Weighted cluster bounds for the attractive Hubbard model on a branched chain with five sites per cell at n = 1/2

Spin-½ electrons move on an infinite one-dimensional lattice with sites A, B, C, D and E in each cell. Each cell's bonds, with the far end's cell offset in brackets, are of three types:
  α: A–D, D–A(1)
  β: A–E
  γ: B–E, C–E
Coordination numbers are 3 for A and E, 1 for B and C, and 2 for D.

  H = −Σ_bonds t T_ij + Σ_sites U d_i,

with T_ij = Σ_σ (c†_iσ c_jσ + h.c.), n_i = n_i↑ + n_i↓ and d_i = n_i↑ n_i↓. Here t = 1 and U = −2. There are n = 1/2 electrons per site, or 5/2 per cell, and e is the ground-state energy per site. How well do clusters of 2 to 8 sites, and stars, bound e from below?

Bounds are rounded outwards (lower ones down, upper ones up), and levels are rounded down unless marked “about”. Unless stated otherwise, gaps and percentages come from the printed numbers.

Single bonds. Sharing each site's terms equally among its bonds writes H − μ Σ n_i, with μ = −2.4, as a sum of two-site operators h.
  α, 2 per cell (1 = A, 2 = D): h = −T_12 − (2/3) d_1 − d_2 + 0.8 n_1 + 1.2 n_2. With N = 0 to 4 electrons the lowest levels are 0, 1 − 0.2√26 ≥ −0.0199, −0.4796, 13/6 − (1/30)√901 ≥ 1.1661 and 7/3.
  β, 1 per cell (1 = A, 2 = E): h = −T_12 − (2/3)(d_1 + d_2) + 0.8(n_1 + n_2). The levels are 0, −0.2, 19/15 − (1/3)√37 ≥ −0.7610, 11/15 and 28/15.
  γ, 2 per cell (1 = B, 2 = E): h = −T_12 − 2 d_1 − (2/3) d_2 + 2.4 n_1 + 0.8 n_2. The levels are 0, 1.6 − 0.2√41 ≥ 0.3193, 0.0901, 52/15 − (1/15)√229 ≥ 2.4578 and 56/15.
A cell has ⟨Σ n_i⟩ = 2.5, so e ≥ [2 × (−0.4796) − 0.761 + 2 × (0) − 2.4 × 2.5]/5 ≥ −1.5441.

Stars. Give each site its own terms, with μ = −1.4, and half of each of its bonds. Its neighbours then enter through a single orbital 2, with hopping ½√(Σt²).
  A: Σt² = 3 × 1², so h = −√0.75 T_12 − 2 d_1 + 1.4 n_1, with lowest level −0.9778 at N = 2.
  B and C: Σt² = 1², so h = −0.5 T_12 − 2 d_1 + 1.4 n_1, with lowest level −0.3718 at N = 2.
  D: Σt² = 2 × 1², so h = −√0.5 T_12 − 2 d_1 + 1.4 n_1, with lowest level −0.6987 at N = 2.
  E: Σt² = 3 × 1², so h = −√0.75 T_12 − 2 d_1 + 1.4 n_1, with lowest level −0.9778 at N = 2.
So e ≥ [−0.9778 + 2 × (−0.3718) − 0.6987 − 0.9778 − 1.4 × 2.5]/5 ≥ −1.3796.

Upper bounds come from trial states. Uncorrelated sites, filled at random so as to minimize just the on-site terms, have energy −0.5. A BCS state (on-site pair amplitudes up to 0.18) gives e ≤ −1.0979. Matrix-product states of bond dimension 16, 40 and 100 give e ≤ −1.1189, −1.1247 and −1.1259. A gap is the distance from a lower bound to −1.1259, relative to the energy −0.5 + 1.1259 = 0.6259 gained over the uncorrelated sites.

Anderson's clusters. Averaging a ground state over the lattice's symmetries keeps its energy and gives equivalent terms equal means. The equivalent sites are B ~ C. So if a cluster operator h has the same total coefficient, for each type of term, as one cell of H − μ Σ n_i, then 5e − 2.5μ = ⟨h⟩, which is at least the lowest level λ of h over all sectors of particle number and Sᶻ. Each bound has its own best μ, and a cluster's means refer to a mixture of the lowest states of h with the right density. Several clusters (I, II, …) may share h, and then their λ add. In equal sharing, each of them counts once for every symmetric copy that it has per cell. The table gives the lower bound on e when each total is shared equally, and when the shares are optimized. Sites are named by position, so B1 is site B of cell 1.
row | sites | shape | bonds | largest sector | equal weights | optimized | gap | seconds
(a) | A0 B0 E0; A0 D0 E0 | path; path | 1β 1γ; 1α 1β | 9 | −1.5681 | −1.3459 | 35% | 0.2
(b) | A0 B0 E0; A0 D0 A1 | path; path | 1β 1γ; 2α | 9 | −1.3508 | −1.3488 | 36% | 0.1
(c) | A0 B0 D0 E0 | path | 1α 1β 1γ | 36 | −1.3119 | −1.3119 | 30% | <0.1
(d) | A0 B0 C0 D0 E0 | tree | 1α 1β 2γ | 100 | −1.2948 | −1.2948 | 27% | <0.1
(e) | D0 A1 B1 C1 D1 E1 | tree | 2α 1β 2γ | 400 | −1.1856 | −1.1856 | 9.5% | 0.2
(f) | A0 B0 C0 D0 E0 A1 E1 | tree | 2α 2β 2γ | 1225 | −1.2986 | −1.2008 | 12% | 1
(g) | A0 D0 A1 B1 C1 D1 E1 | tree | 3α 1β 2γ | 1225 | −1.2186 | −1.1542 | 4.5% | 1
(h) | A0 B0 C0 D0 E0 A1 B1 E1 | tree | 2α 2β 3γ | 4900 | −1.2196 | −1.1989 | 12% | 11
(i) | A0 D0 A1 B1 C1 D1 E1 A2 | tree | 4α 1β 2γ | 4900 | −1.1983 | −1.1455 | 3.1% | 4
With equal weights (f), (g), (h) and (i) each lose to some smaller cluster. Optimized, (g) with 7 sites beats every equal-weight row.

Number the sites as listed, from 1. Row (a) has bonds β 13, γ 23 in I and α 12, β 13 in II. Its optimized weights, at μ = −2.04, round to
  h on I = −0.26 T_13 − 2 T_23 + 0.11 d_1 − 4 d_2 − 1.33 d_3 + 0.07 n_1 + 4.08 n_2 + 1.87 n_3.
  h on II = −2 T_12 − 0.74 T_13 − 2.11 d_1 − 2 d_2 − 0.67 d_3 + 1.97 n_1 + 2.04 n_2 + 0.17 n_3.
With 0, 1, 2, … electrons the lowest levels are about 0.000, −0.005, −0.013, 0.23, 0.47, 4.48, 6.82 on I; 0.00, −0.47, −1.618, −1.37, −1.626, 1.52, 3.58 on II. The proved minima give e ≥ [−0.0130 − 1.6260 − 2.04 × 2.5]/5 = −1.3478. A separate certificate, not shown, has less rounded coefficients, and its own minima over all particle numbers give −1.3459.

Row (i) has bonds α 12 23 36 68, β 37, γ 47 57. In its certificate, at μ = −1.83, h is the sum over rows of the coefficient times the average of the operators.
operators | equal share | mean at equal shares (uncertified) | optimized coefficient, rounded
T_ij on α bonds, total −2:
  T_12, T_68 | 1/2 | 1.08 | −0.47
  T_23, T_36 | 1/2 | 0.66 | −1.53
d_i on A, total −2:
  d_1, d_8 | 2/3 | 0.23 | 0.04
  d_3 | 1/3 | 0.22 | −2.04
n_i on A, total 1.83:
  n_1, n_8 | 2/3 | 0.66 | 0.14
  n_3 | 1/3 | 0.85 | 1.69
The terms that leave no choice add −T_37 − 2(T_47 + T_57)/2 − 4(d_4 + d_5)/2 − 2(d_2 + d_6)/2 − 2 d_7 + 3.66(n_4 + n_5)/2 + 1.83(n_2 + n_6)/2 + 1.83 n_7.
The levels are about 0.00, −0.29, −1.115, −1.115, −1.152, −1.153, −1.153, −0.93, −0.76, −0.16, 0.17, 1.52, 1.87, 3.28, 4.21, 6.63, 8.30. The proved minimum gives e ≥ [−1.1533 − 1.83 × 2.5]/5 ≥ −1.1457. A separate certificate with less rounded coefficients gives −1.1455. Equal weights let ⟨T_12⟩ exceed ⟨T_23⟩ by 0.42, and the optimum brings both to about 0.79.

Reweighting (i) gains 0.0528, or 73% of its gap at equal weights. By the unrounded bounds of separate runs, reweighting only T_ij gives 10% of that gain, only n_i gives 4% and only d_i gives under 1%. Reweighting all but T_ij gives 34%, all but n_i gives 16% and all but d_i gives 44%.

The gap 0.0196 of (i) splits among the terms of H by the difference of their uncertified means:
term | coefficient per site | mean in the bound | in the best trial state | part of the gap
T_ij on α bonds | −0.4 | 0.79161 | 0.76504 | 0.01063
T_ij on β bonds | −0.2 | 1.15083 | 1.11761 | 0.00664
T_ij on γ bonds | −0.4 | 0.88111 | 0.85749 | 0.00945
d_i on A | −0.4 | 0.17595 | 0.18269 | −0.00270
d_i on B and C | −0.8 | 0.03655 | 0.03941 | −0.00229
d_i on D | −0.4 | 0.07309 | 0.08534 | −0.00490
d_i on E | −0.4 | 0.29325 | 0.28669 | 0.00262
These approximate parts add up to 0.01945.

Result: −1.1455 ≤ e ≤ −1.1259, a gap of 3.1%. The lower bound comes from the separate certificate for row (i). The best mean-field energy found, −1.0979, is too high by 0.0280 to 0.0476.